Interstitial ordering on the simple cubic lattice, with a hard core and V₈

The infinite simple cubic lattice consists of the integer points (x, y, z), with metric R² = x² + y² + z². Each site has an occupation n = 0 or 1, and H = Σ V nᵢnⱼ, counting each pair once, with couplings labelled by symmetry class. No two particles may form a pair of class 1, 2, 3, 4, 5 or 6. The particles model guest atoms in the tetrahedral holes of an fcc metal, ignoring any lower symmetry of the host.

class | R² | example | pairs per site
1 | 1 | (0,0,0) to (1,0,0) | 3
2 | 2 | (0,0,0) to (1,1,0) | 6
3 | 3 | (0,0,0) to (1,1,1) | 4
4 | 4 | (0,0,0) to (2,0,0) | 3
5 | 5 | (0,0,0) to (2,1,0) | 12
6 | 6 | (0,0,0) to (2,1,1) | 12
8 | 9 | (0,0,0) to (2,2,1) | 12

Bound the least energy per site E₀ at each filling θ from 0 to close packing, for V₈ = −1.

With spatial averages θ = ⟨n⟩ and P = ⟨nᵢnⱼ⟩, the energy per site is E = 12V₈P₈. An inequality that holds in every state of a small cluster can be averaged over all the cluster's symmetry images. That makes it a linear constraint on these moments in any configuration, periodic or not. Below, a, b, c, … are the values on a cluster's sites, in order, and brackets give the classes of their pairs. Coexisting domains of two structures attain the chord between their points (θ, E). Kanamori's method proves a chord to be E₀ by writing E minus the chord as a sum of nonnegative terms.

For V₈ = −1, E = −12P₈. A search of periodic cells suggests these structures, with moments (θ, P₈):
I: the empty lattice; (0, 0); E = 0
II: particles only where 6x + 5y − 2z ≡ 0 mod 20 (20-site cell); (1/20, 1/60); E = −1/5
III: particles only at (0,0,0), with periods (2,2,0), (2,0,2), (0,2,2) (16-site cell); (1/16, 0); E = 0

On the tetrahedron a (1,0,0), b (0,1,0), c (0,0,1), d (2,2,2) [ab, ac, bc excluded; ad, bd, cd in class 8], the integer N = a+b+c−d has ⟨N⟩ = 2θ and ⟨N²⟩ = 4θ − 6P₈, so N(N−1) ≥ 0 gives L₁ = θ − 3P₈ ≥ 0.
Chord I–II is exact, as E + 4θ = 4L₁ ≥ 0.
On the 22-site cluster a (0,0,0), b (1,0,0), c (2,0,0), d (0,1,0), e (1,1,0), f (2,1,0), g (0,2,0), k (1,2,0), l (0,0,1), m (1,0,1), o (2,0,1), p (0,1,1), r (1,1,1), s (2,1,1), t (0,2,1), u (1,2,1), v (2,2,1), w (1,0,2), β (0,1,2), γ (1,1,2), ζ (2,1,2), η (1,2,2), add these lines, whose means follow the arrows:
  5(c + g) − 2(a + b + d + e + f + k + l + m + o + p + r + s + t + u + v + w + β + γ + ζ + η) → −30θ
  2(av + aζ + aη) − 5(ct + cβ + cη + go + gw + gζ) → −24P₈
  2(bη + dζ + fβ + kw + lv + ot) − 12cg → 0, in a further class 7, with R² = 8
Over 39 allowed states the least sum is −2, so L₂ = 1 − 15θ − 12P₈ ≥ 0.
On a (0,0,−1), b (1,0,−1), c (0,1,−1), d (1,1,−1), e (1,−1,0), f (0,0,0), g (1,0,0), k (2,0,0), l (−1,1,0), m (0,1,0), o (1,1,0), p (2,1,0), r (0,2,0), s (1,2,0), t (0,0,1), u (1,0,1), v (2,0,1), w (0,1,1), β (1,1,1), γ (2,1,1), ζ (0,2,1), η (1,2,1), κ (1,1,2), add:
  a + v + ζ − 3(b + c + d + f + g + k + m + o + p + r + s + t + u + w + β + γ + η) → −48θ
  −(aγ + aη + bζ + cv + kζ + rv) → −6P₈
  3(bη + cγ + kr) − (el + eκ + lκ) − 2(av + aζ + vζ) → 0, in class 7
Over 53 allowed states the least sum is −3, so L₃ = 1 − 16θ − 2P₈ ≥ 0.
Chord II–III is not proved: E − (16θ − 86/81) = (80/81)L₂ + (2/27)L₃ ≥ 0 falls 5/81 short, at moments (5/81, 1/162) for which no structure was found.
Also 1/16 − θ = (1/16)L₃ + (1/8)P₈, so III is close-packed.

A linear program at fixed θ also bounds E₀, starting from the range that the one-site moment leaves each term alone (Fréchet's inequalities). The table gives its bound at the θ of II and III as larger clusters are admitted, and the worst gap there, relative to |E| = 1/5 of II.

θ | 1/20 | 1/16 | gap
each term alone (Fréchet) | −3/5 | −3/4 | 375%
plus L on ≤ 4 sites | −1/5 | −1/4 | 125%
plus L on ≤ 22 sites | −1/5 | −1/16 | 31%
plus L on ≤ 23 sites | −1/5 | 0 | 0

The searches whose results were kept took 2 s.